Choosing operators to bound an observable: two C–H σ bonds of methyl hypochlorite with its C–H6 bond stretched to 1.80 Å

Methyl hypochlorite (CH₃ClO, SMILES COCl), with its C–H6 bond stretched from 1.09 to 1.80 Å. Bond lengths in Å: C–H5 1.09. We keep 4 electrons in 4 localized RHF/6-31G* orbitals, and freeze the other 30. Filled in the mean field: 1 = σ(C–H5), 2 = σ(C–H6). Empty: 3 = σ*(C–H6), 4 = σ*(C–H5).

Let a_p and b_p remove an up and a down electron from orbital p, and E_pq = a_p†a_q + b_p†b_q. Then H = Σ h_pq E_pq + ½ Σ (pq|rs) (E_pq E_rs − δ_qr E_ps) is defined by these rounded integrals, with h_pq = h_qp and (pq|rs) = (qp|rs) = (rs|pq). Any others are set to zero. That can drop small repulsion integrals. With that and the rounding, this H is only a model of the active space. Energies are in millihartree.
h11 = −2119, h22 = −1624, h33 = −1380, h44 = −1199, h12 = −77, h13 = −39, h14 = −131, h23 = −208, h24 = −39, h34 = −44
(11|11) = 709, (11|22) = 344, (11|33) = 381, (11|44) = 643, (22|22) = 500, (22|33) = 492, (22|44) = 338, (33|33) = 522, (33|44) = 376, (44|44) = 637
(12|12) = 16, (13|13) = 21, (14|14) = 156, (23|23) = 161, (24|24) = 14, (34|34) = 19
(11|12) = −2, (11|13) = −2, (11|14) = 10, (11|23) = 117, (11|24) = 27, (11|34) = 6, (22|12) = 23, (22|13) = 24, (22|14) = 65, (22|23) = −9, (22|34) = 6, (33|12) = 19, (33|13) = 19, (33|14) = 84, (33|23) = 9, (33|24) = −2, (44|12) = −5, (44|13) = −4, (44|14) = −13, (44|23) = 117, (44|24) = 22
(12|13) = 17, (12|14) = 14, (12|23) = 6, (12|24) = 9, (12|34) = 13, (13|14) = 8, (13|23) = 3, (13|24) = 11, (13|34) = 16, (14|23) = 43, (14|24) = −11, (14|34) = −7, (23|24) = 5, (23|34) = −5, (24|34) = 15

E₀ is the lowest energy of this finite-basis H for 4 electrons with total spin 0. ⟨H⟩ is linear in the moments γ_pq = ⟨E_pq⟩ and Γ(pq|rs) = ⟨E_pq E_rs⟩ − δ_qr γ_ps, the spin-free one- and two-electron reduced density matrices (RDMs). As H is real, we can take the state to be real, with γ_pq = γ_qp and Γ(pq|rs) = Γ(rs|pq) = Γ(qp|sr). Minimizing ⟨H⟩ over all values of the moments that meet a chosen set of necessary conditions is a semidefinite program, and gives a lower bound (the variational 2-RDM method, or bootstrap).

Our operators are the excitations E_pq, the triplet excitations M_pq = √6 b_p†a_q, the singlet pairs S_pq = b_q a_p + b_p a_q, the triplet pairs T_pq = √6 a_q a_p, the hole pairs S† and T†, and c_p = √2 a_p and c†. The square roots only clear fractions. Averaging a state over all directions of its spin leaves γ and Γ unchanged, so we always do so, for trial states too. Then γ and Γ determine the averages of our operators' products. Normal ordering gives
⟨E_pq†E_rs⟩ = δ_pr γ_qs + Γ(qp|rs)
⟨S_pq†S_rs⟩ = Γ(pr|qs) + Γ(ps|qr)
⟨T_pq†T_rs⟩ = Γ(pr|qs) − Γ(ps|qr)
For holes, add 2δ_pq w_rs + 2δ_rs w_pq − δ_ps w_rq − δ_rq w_ps to each Γ(pq|rs), where w = δ − γ.

The N-representability conditions that we impose are:
- Sum rules, two for the number of electrons and one for the total spin: Σ γ_pp = 4, Σ_r Γ(pq|rr) = 3γ_pq and Σ_r Γ(pr|rq) = 0.
- Box bounds: 0 ≤ γ_pp ≤ 2, 0 ≤ Γ(pp|qq) ≤ 4, and any other γ is within ±1 and Γ within ±2.
- ⟨A†A⟩ ≥ 0 for each single operator A above.
- The square O†O has ⟨O†O⟩ ≥ 0 for every real combination O of the operators in a chosen basis, so that their moment matrix ⟨A†B⟩ is positive semidefinite. It has a block for each type of operator, and the constant 1 counts as type E. Complete blocks give the P (S, T), Q (S†, T†) and G (E, M) conditions.

This H is small enough to diagonalize, so we do that first. To make a trial state, we take the main kets of the exact lowest state, and optimize and round their amplitudes. This trial state, which we don't normalize, gives an upper bound. In its kets, pq creates the singlet pair a_p†b_q† + a_q†b_p†, and pp creates a_p†b_p†.
ψ = 200|11 22⟩ − 47|11 33⟩ − 18|22 44⟩ + 4|33 44⟩ + 3|12 34⟩ + 2|11 23⟩ − 2|11 34⟩ − 2|12 44⟩ − 2|14 23⟩ − 2|22 33⟩ − |11 44⟩ + |14 33⟩ − |22 34⟩
Its energy is U ≈ −4987.964, and its correlation energy, counted from its first ket, is 55. The orbitals hold 1.98, 1.89, 0.11 and 0.02 electrons. By the gap we mean U minus the lower bound, and by a gain or loss a rise or fall of the lower bound. We also solve with complete blocks beforehand, and use that bound and E₀ to judge our progress and decide when to stop.

We want to bound X = γ23 in the lowest state with this number and spin. It is the density matrix's element between orbitals 2 and 3, and is 0.014 in ψ. That lowest state has ⟨H⟩ ≤ U, so we add that to the conditions, and find the least and the greatest X that they allow. We start from 16 operators, and drop 1 that adds little to the energy's bound. That gives this basis:
Block M: all but M11

We first find the interval that complete blocks allow, so that we can stop if ours gets nearly as narrow. At each step we look for single operators or groups of up to three that would rule out the solution at either end, and shortlist them by cheap estimates that use ψ. We try each candidate by solving for both ends again, and keep the one that narrows the interval most per operator. Those that we show or work through are picked afterwards: the winner, the best for each end and for the energy, and a sample that favours the better ones. We give each with the lowest eigenvalue that its block would have at each end's solution, and with what it would gain for the energy's own lower bound. The ends are rounded outwards, and their rises and falls follow from the rounded ends. Choices are made before rounding, and ties or very near ties are broken arbitrarily. Gains, losses and computed bounds follow from the rounded gaps, so a very small gain or loss shows as zero. Moments, matrix entries, weights and other diagnostics are each rounded from unrounded values, so they can disagree in the last digits, or show as zero when small. Numbers are computed in floating point unless they are called proved. Proved bounds are also rounded outwards, and the proof rounds U up. By the minimizer we mean the optimal moments, taken near their analytic centre if they aren't unique.

Step 1. Now −0.314 ≤ X ≤ 0.366, and the gap is 48.8. We try 14 candidates, and show 9.
The solution with the greatest X has Γ(14|23) = −0.58 (−0.07 in ψ; coefficient 86 in ⟨H⟩, counting every term with this moment), Γ(14|14) = −0.42 (−0.18 in ψ; coefficient 156 in ⟨H⟩), γ11 = 1.90, γ22 = 1.82, γ44 = 0.10, Γ(14|32) = −0.08, Γ(14|41) = 0 and Γ(23|32) = 0.10. For O = E14 + 0.3 E32 + 0.2 E41,
⟨O†O⟩ = [γ44 + Γ(14|41)] + 0.09[γ22 + Γ(23|32)] + 0.04[γ11 + Γ(14|41)] + 0.6Γ(14|23) + 0.4Γ(14|14) + 0.12Γ(14|32) = 0.100 + 0.173 + 0.076 − 0.348 − 0.168 − 0.010 = −0.177, against 0.16 in ψ.
add | eigenvalue at the least X | at the greatest | rise of the least X | fall of the greatest | gain for the energy
E11, E22, E23 | −0.034 | −0.056 | 0.003 | 0.020 | 0.0
E14, E23, E32 | −0.11 | −0.15 | 0.012 | 0.019 | 17.9
E14, E32, E41 | −0.11 | −0.15 | 0.036 | 0.048 | 15.1
S11, S33, S44 | −0.11 | −0.089 | 0.020 | 0.016 | 1.7
S22, S23, S33 | −0.087 | −0.090 | 0.017 | 0.034 | 4.7
S11†, S22†, S33† | −0.12 | −0.081 | 0.025 | 0.016 | 2.7
S11†, S44† | −0.085 | −0.079 | 0.013 | 0.013 | 1.7
S22†, S33† | −0.10 | −0.076 | 0.019 | 0.014 | 1.8
S23†, S33† | −0.054 | −0.037 | 0.021 | 0.012 | 2.2
We keep E14, E32 and E41.

Step 2. Now −0.278 ≤ X ≤ 0.318, and the gap is 33.7. We try 20 candidates, and show 10.
The solution with the least X has Γ(22|22) = 1.750 (1.89 in ψ), γ22 = 1.862, γ33 = 0.14, Γ(23|23) = −0.43 and Γ(33|33) = 0.03. For O = S22† + 0.2 S33†,
⟨O†O⟩ = [4 − 4γ22 + 2Γ(22|22)] + 0.04[4 − 4γ33 + 2Γ(33|33)] + 0.8Γ(23|23) = 0.052 + 0.140 − 0.344 = −0.152, against 0.006 in ψ.
add | at the least | at the greatest | rise | fall | energy
E21 | −0.00033 | −0.00030 | 0.000 | 0.000 | 0.2
E23 | −0.062 | −0.073 | 0.010 | 0.015 | 8.6
E24 | −0.0038 | −0.000031 | 0.000 | 0.000 | 0.3
E34 | −0.0031 | −0.000022 | 0.000 | 0.000 | 0.0
E44 | −0.0018 | −0.0068 | 0.001 | 0.003 | 1.5
S11, S33, S44 | −0.15 | −0.14 | 0.028 | 0.025 | 2.6
S22, S23 | −0.069 | −0.080 | 0.025 | 0.040 | 1.9
S22, S33 | −0.13 | −0.14 | 0.028 | 0.032 | 5.5
S22†, S33† | −0.15 | −0.14 | 0.035 | 0.034 | 4.4
S23†, S33† | −0.075 | −0.067 | 0.038 | 0.023 | 1.4
We keep S22† and S33†.

Step 3. Now −0.243 ≤ X ≤ 0.284, and the gap is 29.25. We try 24 candidates, and show 9.
The solution with the greatest X has Γ(22|23) = 0.368 (0.02 in ψ; coefficient −18 in ⟨H⟩), Γ(22|22) = 1.75, Γ(22|33) = 0.058 and Γ(23|32) = 0.058. For O = S23 − 0.2 S22,
⟨O†O⟩ = [Γ(22|33) + Γ(23|32)] + 0.08Γ(22|22) − 0.8Γ(22|23) = 0.116 + 0.140 − 0.294 = −0.038, against 0.14 in ψ.
add | at the least | at the greatest | rise | fall | energy
E12, E22, E23 | −0.15 | −0.12 | 0.032 | 0.027 | 8.00
E23 | −0.10 | −0.091 | 0.024 | 0.024 | 7.76
S22, S23 | −0.018 | −0.037 | 0.007 | 0.015 | 1.60
S11† | −0.060 | −0.024 | 0.010 | 0.003 | 1.01
S12† | −0.0016 | −0.031 | 0.001 | 0.005 | 2.53
S23† | −0.088 | −0.029 | 0.041 | 0.006 | 2.98
S24† | −0.0031 | −0.011 | 0.001 | 0.003 | 0.16
S34† | −0.0037 | −0.011 | 0.001 | 0.002 | 1.44
S44† | −0.0068 | −0.024 | 0.002 | 0.007 | 1.36
We keep E23, which moves an electron from σ*(C–H6) to σ(C–H6).

Step 4. Now −0.219 ≤ X ≤ 0.260, and the gap is 21.49. We try 22 candidates, and show 7.
The solution with the least X has γ23 = −0.219 (0.01 in ψ; coefficient −416 in ⟨H⟩), γ22 = 1.856, γ33 = 0.144, Γ(22|33) = 0.024, Γ(23|32) = 0.024, Γ(23|33) = 0.059 and Γ(33|33) = 0.07. For O = S23† − 0.2 S33†,
⟨O†O⟩ = [2 − γ22 − γ33 + Γ(22|33) + Γ(23|32)] + 0.04[4 − 4γ33 + 2Γ(33|33)] − 0.4[2Γ(23|33) − 2γ23] = 0.048 + 0.143 − 0.222 = −0.031, against 0.17 in ψ.
add | at the least | at the greatest | rise | fall | energy
E11 | −0.020 | −0.0093 | 0.005 | 0.002 | 0.16
E43 | −0.00078 | −0.0036 | 0.000 | 0.003 | 0.20
S11† | −0.056 | −0.019 | 0.008 | 0.003 | 0.76
S11†, S44† | −0.14 | −0.13 | 0.030 | 0.025 | 5.19
S23† | −0.058 | −0.022 | 0.035 | 0.007 | 1.40
S44† | −0.0077 | −0.027 | 0.002 | 0.009 | 1.63
T14, T23 | −0.041 | −0.051 | 0.006 | 0.009 | 1.84
We keep S23†, which puts a singlet pair into σ(C–H6) and σ*(C–H6).

Step 5. Now −0.184 ≤ X ≤ 0.253, and the gap is 20.09. We try 23 candidates, and show 8.
The solution with the least X has Γ(22|22) = 1.83 (1.89 in ψ). For A = S22†, B = S33† and C = S34†,
⟨A†A⟩ = 4 − 4γ22 + 2Γ(22|22) = 0.168
⟨A†B⟩ = 2Γ(23|23) = −0.782, ⟨B†B⟩ = 4 − 4γ33 + 2Γ(33|33) = 3.63
⟨A†C⟩ = 2Γ(23|24) = −0.130, ⟨B†C⟩ = −2γ34 + 2Γ(33|34) = 0.00, ⟨C†C⟩ = 2 − γ33 − γ44 + Γ(33|44) + Γ(34|43) = 1.88
So O = A + 0.2B + 0.07C has ⟨O†O⟩ = −0.0086, against 0.010 in ψ.
add | at the least | at the greatest | rise | fall | energy
E21 | −0.0012 | −0.00053 | 0.002 | 0.001 | 0.07
S12, S22, S33 | −0.036 | −0.058 | 0.007 | 0.014 | 1.94
S11†, S44† | −0.14 | −0.15 | 0.026 | 0.033 | 5.51
S12† | −0.029 | −0.052 | 0.008 | 0.016 | 2.23
S13† | −0.013 | −0.029 | 0.006 | 0.013 | 1.83
S14† | −0.017 | −0.032 | 0.010 | 0.017 | 1.95
S34† | −0.0090 | −0.0048 | 0.004 | 0.002 | 0.43
T14, T23, T24 | −0.069 | −0.085 | 0.015 | 0.017 | 3.14
We keep S11† and S44†.

Step 6. Now −0.158 ≤ X ≤ 0.220, and the gap is 14.58. We try 22 candidates, and show 7.
The solution with the greatest X has Γ(13|22) = −0.33 (0.00 in ψ; coefficient 48 in ⟨H⟩), Γ(12|23) = 0.20 (0.00 in ψ; coefficient 12 in ⟨H⟩), Γ(23|32) = 0.038 (0.00 in ψ; coefficient 161 in ⟨H⟩), Γ(11|22) = 3.68, Γ(12|21) = −1.83 and Γ(22|33) = 0.038. For O = T23 − 0.1 T12,
⟨O†O⟩ = [Γ(22|33) − Γ(23|32)] + 0.01[Γ(11|22) − Γ(12|21)] − 0.2[Γ(12|23) − Γ(13|22)] = 0.000 + 0.055 − 0.106 = −0.051, against 0.058 in ψ.
add | at the least | at the greatest | rise | fall | energy
E11 | −0.012 | −0.0084 | 0.004 | 0.002 | 0.01
E13 | −0.0020 | −0.016 | 0.001 | 0.008 | 0.59
E31 | −0.00076 | −0.000061 | 0.001 | 0.000 | 0.03
E34 | −0.0014 | −0.0034 | 0.001 | 0.000 | 0.04
S12† | −0.020 | −0.042 | 0.005 | 0.014 | 1.29
S12†, S34† | −0.033 | −0.065 | 0.017 | 0.026 | 3.10
T12, T23 | −0.00034 | −0.050 | 0.000 | 0.013 | 0.68
We keep S12† and S34†.

Step 7. Now −0.141 ≤ X ≤ 0.194, and the gap is 11.48. We try 21 candidates, and show 6.
The solution with the greatest X has γ23 = 0.19 (0.01 in ψ; coefficient −416 in ⟨H⟩) and Γ(12|43) = −0.017 (−0.001 in ψ; coefficient 26 in ⟨H⟩). For A = S14†, B = S23† and C = S33†,
⟨A†A⟩ = 2 − γ11 − γ44 + Γ(11|44) + Γ(14|41) = 0
⟨A†B⟩ = Γ(12|43) + Γ(13|42) = −0.015, ⟨B†B⟩ = 2 − γ22 − γ33 + Γ(22|33) + Γ(23|32) = 0.059
⟨A†C⟩ = 2Γ(13|43) = −0.01, ⟨B†C⟩ = −2γ23 + 2Γ(23|33) = −0.46, ⟨C†C⟩ = 4 − 4γ33 + 2Γ(33|33) = 3.63
So O = A + B + 0.1C has ⟨O†O⟩ = −0.029, against 0.034 in ψ.
add | at the least | at the greatest | rise | fall | energy
E11 | −0.0084 | −0.0019 | 0.003 | 0.000 | 0.07
E31 | −0.00073 | −0.00027 | 0.002 | 0.000 | 0.03
E33 | −0.0023 | −0.0015 | 0.001 | 0.001 | 0.17
S22, S33 | −0.026 | −0.029 | 0.005 | 0.005 | 0.55
S13† | −0.0084 | −0.011 | 0.004 | 0.007 | 0.65
S14† | −0.017 | −0.023 | 0.012 | 0.013 | 1.54
We keep S14†, which puts a singlet pair into σ(C–H5) and σ*(C–H5).

Step 8. Now −0.129 ≤ X ≤ 0.181, and the gap is 9.94. We try 20 candidates, and show 8.
The solution with the greatest X has Γ(12|31) = −0.19 (−0.01 in ψ; coefficient 34 in ⟨H⟩) and γ23 = 0.18 (0.01 in ψ; coefficient −416 in ⟨H⟩). For A = S12†, B = S13† and C = S34†,
⟨A†A⟩ = 2 − γ11 − γ22 + Γ(11|22) + Γ(12|21) = 0.0209
⟨A†B⟩ = −γ23 + Γ(11|23) + Γ(12|31) = −0.0209, ⟨B†B⟩ = 2 − γ11 − γ33 + Γ(11|33) + Γ(13|31) = 0.039
⟨A†C⟩ = Γ(13|24) + Γ(14|23) = −0.166, ⟨B†C⟩ = −γ14 + Γ(13|34) + Γ(14|33) = −0.024, ⟨C†C⟩ = 2 − γ33 − γ44 + Γ(33|44) + Γ(34|43) = 1.89
So O = A + 0.5B + 0.1C has ⟨O†O⟩ = −0.0070, against 0.011 in ψ.
add | at the least | at the greatest | rise | fall | energy
1 | −0.0044 | −0.0073 | 0.002 | 0.003 | 0.00
E31 | −0.00049 | −0.00026 | 0.000 | 0.000 | 0.04
E34 | 0 | −0.0021 | 0.000 | 0.000 | 0.02
E43 | −0.000031 | −0.0013 | 0.000 | 0.001 | 0.05
E44 | −0.0013 | −0.0025 | 0.001 | 0.003 | 0.18
S13† | −0.0088 | −0.015 | 0.002 | 0.006 | 0.49
S11, S12, S44 | −0.038 | −0.050 | 0.010 | 0.015 | 1.42
S23, S33 | −0.013 | 0.017 | 0.004 | 0.000 | 0.00
We keep S13†, which puts a singlet pair into σ(C–H5) and σ*(C–H6).

Step 9. Now −0.127 ≤ X ≤ 0.175, and the gap is 9.45. We try 19 candidates, and show 6.
The solution with the greatest X has Γ(14|14) = −0.25 (−0.18 in ψ; coefficient 156 in ⟨H⟩), Γ(14|24) = 0.06 (0.02 in ψ; coefficient −22 in ⟨H⟩), Γ(44|44) = 0.011 (0.016 in ψ), Γ(11|11) = 1.95, Γ(11|12) = 0.01, Γ(11|22) = 3.71 and Γ(12|21) = −1.85. For O = S44 + 0.1 S11 − 0.1 S12,
⟨O†O⟩ = 2Γ(44|44) + 0.02Γ(11|11) + 0.01[Γ(11|22) + Γ(12|21)] + 0.4Γ(14|14) − 0.4Γ(14|24) − 0.04Γ(11|12) = 0.022 + 0.039 + 0.019 − 0.100 − 0.024 + 0.000 = −0.044, against 0.013 in ψ.
add | at the least | at the greatest | rise | fall | energy
E13 | −0.00046 | −0.00028 | 0.000 | 0.000 | 0.08
E31 | −0.00044 | −0.00021 | 0.001 | 0.001 | 0.04
E44 | −0.00056 | −0.0024 | 0.001 | 0.003 | 0.12
S11, S12, S44 | −0.031 | −0.051 | 0.008 | 0.018 | 1.34
S11, S44 | −0.024 | −0.042 | 0.004 | 0.012 | 0.78
S24† | −0.0015 | −0.0015 | 0.001 | 0.001 | 0.12
We keep S11, S12 and S44.

Step 10. Now −0.119 ≤ X ≤ 0.157, and the gap is 8.11. We try 21 candidates, and show 10.
The solution with the greatest X has Γ(14|44) = 0.0073 (0.000 in ψ; coefficient −26 in ⟨H⟩), Γ(14|14) = −0.213 (−0.18 in ψ; coefficient 156 in ⟨H⟩), Γ(11|11) = 1.96, Γ(11|14) = −0.014, Γ(11|44) = 0.001, Γ(14|41) = 0.001 and Γ(44|44) = 0.0258. For O = S14 − 0.9 S44 − 0.1 S11,
⟨O†O⟩ = [Γ(11|44) + Γ(14|41)] + 1.62Γ(44|44) + 0.02Γ(11|11) − 3.6Γ(14|44) − 0.4Γ(11|14) + 0.36Γ(14|14) = 0.0020 + 0.0418 + 0.0392 − 0.0263 + 0.0056 − 0.0767 = −0.0144, against 0.0054 in ψ.
add | at the least | at the greatest | rise | fall | energy
1 | −0.0040 | −0.0039 | 0.002 | 0.001 | 0.03
E11 | −0.0036 | −0.0045 | 0.002 | 0.001 | 0.03
E12 | −0.000010 | −0.0011 | 0.000 | 0.000 | 0.00
E24 | −0.00021 | −0.00068 | 0.000 | 0.000 | 0.00
S14 | −0.0070 | −0.010 | 0.003 | 0.003 | 0.18
S22, S23 | −0.031 | −0.033 | 0.003 | 0.006 | 0.33
S22, S33 | −0.070 | −0.079 | 0.010 | 0.012 | 1.11
S23, S33 | −0.014 | −0.056 | 0.006 | 0.005 | 0.43
S24 | −0.0026 | −0.0018 | 0.001 | 0.000 | 0.06
T14, T23 | −0.027 | −0.027 | 0.002 | 0.002 | 0.20
We keep S22 and S33.

Step 11. Now −0.109 ≤ X ≤ 0.145, and the gap is 7.00. We try 25 candidates, and show 8.
The solution with the greatest X has Γ(14|14) = −0.205 (−0.178 in ψ; coefficient 156 in ⟨H⟩) and Γ(14|34) = 0.013 (0.000 in ψ; coefficient −14 in ⟨H⟩). For A = S44, B = S11, C = S13 and D = S12,
⟨A†A⟩ = 2Γ(44|44) = 0.04607
⟨A†B⟩ = 2Γ(14|14) = −0.4093, ⟨B†B⟩ = 2Γ(11|11) = 3.924
⟨A†C⟩ = 2Γ(14|34) = 0.0265, ⟨B†C⟩ = 2Γ(11|13) = −0.125, ⟨C†C⟩ = Γ(11|33) + Γ(13|31) = 0.103
⟨A†D⟩ = 2Γ(14|24) = 0.0768, ⟨B†D⟩ = 2Γ(11|12) = 0.006, ⟨C†D⟩ = Γ(11|23) + Γ(12|31) = 0.146, ⟨D†D⟩ = Γ(11|22) + Γ(12|21) = 1.88
So O = A + 0.1B − 0.1C − 0.03D has ⟨O†O⟩ = −0.00040, against 0.0018 in ψ.
add | at the least | at the greatest | rise | fall | energy
E12, E43 | −0.019 | −0.019 | 0.004 | 0.003 | 0.69
E21, E24, E34 | −0.025 | −0.019 | 0.009 | 0.005 | 1.08
E21, E34 | −0.021 | −0.016 | 0.006 | 0.003 | 0.82
E33 | −0.016 | −0.017 | 0.005 | 0.006 | 0.73
E43 | −0.000008 | −0.00039 | 0.000 | 0.000 | 0.01
S13 | −0.00044 | −0.00073 | 0.000 | 0.000 | 0.01
S23 | −0.017 | −0.011 | 0.003 | 0.007 | 0.45
T12, T23 | −0.000011 | −0.0066 | 0.000 | 0.002 | 0.10
We keep E33, which counts the electrons in σ*(C–H6).

Step 12. Now −0.104 ≤ X ≤ 0.139, and the gap is 6.27. We try 22 candidates, and show 7.
The solution with the least X has Γ(24|34) = −0.019 (0.000 in ψ; coefficient 30 in ⟨H⟩), Γ(11|11) = 1.97, Γ(12|13) = 0.00, Γ(14|14) = −0.20, Γ(22|33) = 0.010, Γ(23|32) = 0.010 and Γ(44|44) = 0.021. For O = S44 + 0.8 S23 + 0.1 S11,
⟨O†O⟩ = 2Γ(44|44) + 0.64[Γ(22|33) + Γ(23|32)] + 0.02Γ(11|11) + 3.2Γ(24|34) + 0.4Γ(14|14) + 0.32Γ(12|13) = 0.042 + 0.013 + 0.039 − 0.061 − 0.080 + 0.000 = −0.047, against 0.0029 in ψ.
add | at the least | at the greatest | rise | fall | energy
E21, E34 | −0.024 | −0.022 | 0.007 | 0.003 | 0.73
S14 | −0.0083 | −0.0065 | 0.003 | 0.001 | 0.15
S23 | −0.038 | −0.018 | 0.005 | 0.010 | 0.68
S24 | −0.0086 | −0.012 | 0.003 | 0.003 | 0.28
S34 | −0.0046 | −0.0029 | 0.001 | 0.000 | 0.02
T12, T23 | −0.00010 | −0.0065 | 0.000 | 0.002 | 0.12
T13†, T23†, T24† | −0.017 | −0.025 | 0.002 | 0.001 | 0.20
We keep S23, which takes a singlet pair from σ(C–H6) and σ*(C–H6).

We have added 20 operators. We stop here to keep the program small. A greedy search for the energy's bound, in which we allow larger groups, would have added E11, E12, E13, E14, E21, E22, E23, E24, E31, E32, E33, E34, E41, E43, E44, S11†, S22†, S23†, S33† and S44† instead.
basis | least X | greatest X | energy's gap
chosen for X | −0.099 | 0.129 | 5.59
chosen for the energy | −0.075 | 0.098 | 3.22
complete | −0.045 | 0.071 | 1.446

For a proof, we bound H + fX from below with our basis, where 1/|f| is about the multiplier of the energy condition at each end. The certificates, rounded to rational numbers and verified in exact arithmetic, prove that in every state with this number and spin:
⟨H⟩ + 96X ≥ −4997.39, so ⟨H⟩ ≤ −4987.96 gives X ≥ −0.099.
⟨H⟩ − 99X ≥ −5000.66, so ⟨H⟩ ≤ −4987.96 gives X ≤ 0.129.
So we have proved −0.099 ≤ X ≤ 0.129 in the lowest state of this H with this number and spin. The exact state from our earlier diagonalization has X ≈ 0.014.